The Hartree–Fock weight in BeCl₂, from energy moments

BeCl₂ is linear, in the order Cl–Be–Cl along z. It has Cl–Be = 1.81 Å. Ĥ is the Coulomb Hamiltonian of 12 electrons (26 more are frozen) in 10 orbitals: 6σg² 5σu² 2πu⁴ 2πg⁴ of Hartree–Fock (RHF) in cc-pVDZ, and the 4 virtual combinations closest to the ANO-RCC-MB space. Its rounded integrals define a finite-basis problem, not the continuum one. Energies are in mEh, with totals counted from E(RHF) = −933.808 Eh. The Fock levels are 6σg −564 (88% on Cl), 5σu −546 (89% on Cl), 2πu −492 (87% on Cl), 2πg −470 (100% on Cl), 3πu 154 (87% on Be), 7σg 191 (76% on Be) and 6σu 530 (67% on Be). Percentages are uncertified weights of orbitals on sets of like atoms and, below, of vectors in excitations i → a of the RHF determinant (only the largest are listed).

ψ is the lowest of 1844 ¹Ag states (in D₂h), with energy E₀. Bound w = |⟨Φ|ψ⟩|², for the RHF determinant Φ, from its Lanczos coefficients a_k (diagonal) and b_k, which encode its energy moments, and a sharp floor under the second level. Bounds are rounded outwards. Widths are taken from the printed bounds; other table entries, intermediate steps and diagnostics use unrounded values.

As exceptions, (V/D)², the share of the variance and the share of the slack come from the printed numbers.

The second ¹Ag level (94% 2πu → 3πu), rounded down, is β = 347. A verified Cholesky factorization of Ĥ − β plus a rank-one term proves that only ψ lies below it (this step needs the whole matrix, and is not timed below). So w is Φ's whole weight below 347. These are the heaviest excitations in ψ, each with the norm V and mean energy D of its part of ĤΦ, and the first-order weight (V/D)² (all uncertified):
excitation | coupling V | energy D | (V/D)² | weight in ψ
6σg 2πu → 3πu 7σg | 64 | 1062 | 0.0036 | 0.0035
5σu 2πg → 3πu 7σg | 54 | 1001 | 0.0029 | 0.0031
2πu² → 3πu² | 62 | 1008 | 0.0038 | 0.0030
2πg² → 3πu² | 52 | 982 | 0.0028 | 0.0025
5σu 2πu → 3πu 6σu | 59 | 1354 | 0.0019 | 0.0020

Their V² make up 64% of the variance, b₁² = 163.01². With a₁ = 0, Cantelli's inequality gives w ≥ 347²/(347² + 163.01²) ≈ 0.819. Next, a₂ = 1295.39, so the Ritz values are 647.695 ∓ √(647.695² + 163.01²) = −20.20 and 1315.59. As E₀ is below the first, averaging (Ĥ − 1315.59)² in Φ gives w ≤ (163.01² + 1315.59²)/1335.79² ≈ 0.985 (Gauss). For the other side, the pivots of the Lanczos matrix minus β start from d₁ = −347, with d₂ = 1295.39 − 347 + 163.01²/347 = 1025.0. Closing the chain with a* = β + b₂²/d₂ = 347 + 503.79²/1025.0 = 594.6 makes β an eigenvalue, with the levels −29, 347 and 1572 (Gauss–Radau) and the lowest eigenvector (1, −0.1777, 0.1436). No spectrum with these moments has less weight below β (Chebyshev–Markov–Stieltjes), so w ≥ 1/(1 + 0.1777² + 0.1436²) ≈ 0.950.

Repeating this for 10 steps (13 ms to find a_k and b_k), the lowest levels also enclose E₀ (Lehmann, Ritz). The last column uses the uncertified w = 0.97737:
k | a_k | b_k | d_k | a* | E₀ ≥ | E₀ ≤ | w ≥ | w ≤ | width/(1 − w)
1 | 0 | 163 | −347 | 270 | −76.6 | 0 | 0.819 | 1 | 8.0
2 | 1295 | 504 | 1025 | 595 | −29.0 | −20.1 | 0.950 | 0.985 | 1.5
3 | 2256 | 1098 | 1661 | 1072 | −24.1 | −22.0 | 0.971 | 0.982 | 0.49
4 | 2676 | 1506 | 1604 | 1762 | −23.27 | −22.52 | 0.9752 | 0.9797 | 0.20
5 | 3284 | 1638 | 1522 | 2109 | −23.08 | −22.76 | 0.9764 | 0.9786 | 0.097
6 | 3620 | 1621 | 1511 | 2086 | −23.01 | −22.88 | 0.9768 | 0.9779 | 0.049
7 | 3732 | 1677 | 1646 | 2055 | −22.978 | −22.929 | 0.97708 | 0.97755 | 0.021
8 | 4922 | 1795 | 2867 | 1471 | −22.958 | −22.942 | 0.97726 | 0.97744 | 0.0080
9 | 3260 | 1627 | 1789 | 1827 | −22.9525 | −22.9465 | 0.977327 | 0.977398 | 0.0031
10 | 4266 | 1984 | 2439 | 1960 | −22.9503 | −22.9479 | 0.977353 | 0.977383 | 0.0013

At k = 3, 58% of the slack is in the lower bound, whose spectrum puts 0.015 at 347. The true second level has no weight, and the heaviest excited levels have 0.0023 at 381 (75% 2πu → 3πu), 0.0037 at 485 (75% 6σg → 7σg) and 0.0069 at 1049 (27% 6σg 2πu → 3πu 7σg), uncertified. Lowering β to 162 or 51 would leave w ≥ 0.949 or 0.831. Knowing E₀ = −22.95 would give Eckart's w ≥ 347/369.95 ≈ 0.937, and Gordon's w ≤ 1/(1 + (22.95/163.01)²) ≈ 0.981, and then [0.9736, 0.9787] at k = 2, [0.9765, 0.9779] at k = 3 and [0.97705, 0.97754] at k = 4.

Varying Cl–Be, with new orbitals each time:
Cl–Be | b₁ | a₂ | b₂ | β | w ≥ (Cantelli) | w at k = 2 | w later | heaviest excitation
1.60 Å | 161 | 1387 | 495 | 417 | 0.870 | [0.965, 0.988] | [0.9806, 0.9832] at k = 4 | 0.39% 2πu² → 3πu²
1.81 Å | 163 | 1295 | 504 | 347 | 0.819 | [0.950, 0.985] | [0.9752, 0.9797] at k = 4 | 0.35% 6σg 2πu → 3πu 7σg
2.10 Å | 165 | 1097 | 489 | 270 | 0.727 | [0.914, 0.979] | [0.9643, 0.9671] at k = 6 | 0.50% 6σg 5σu → 7σg 6σu
2.40 Å | 165 | 871 | 459 | 201 | 0.597 | [0.844, 0.968] | [0.9394, 0.9434] at k = 7 | 1.3% 6σg 5σu → 7σg 6σu
2.90 Å | 166 | 560 | 394 | 39 | 0.052 | [0.342, 0.931] | [0.8356, 0.8404] at k = 13 | 4.8% 5σu² → 7σg²

So w falls at each step from 1.60 Å to 2.90 Å.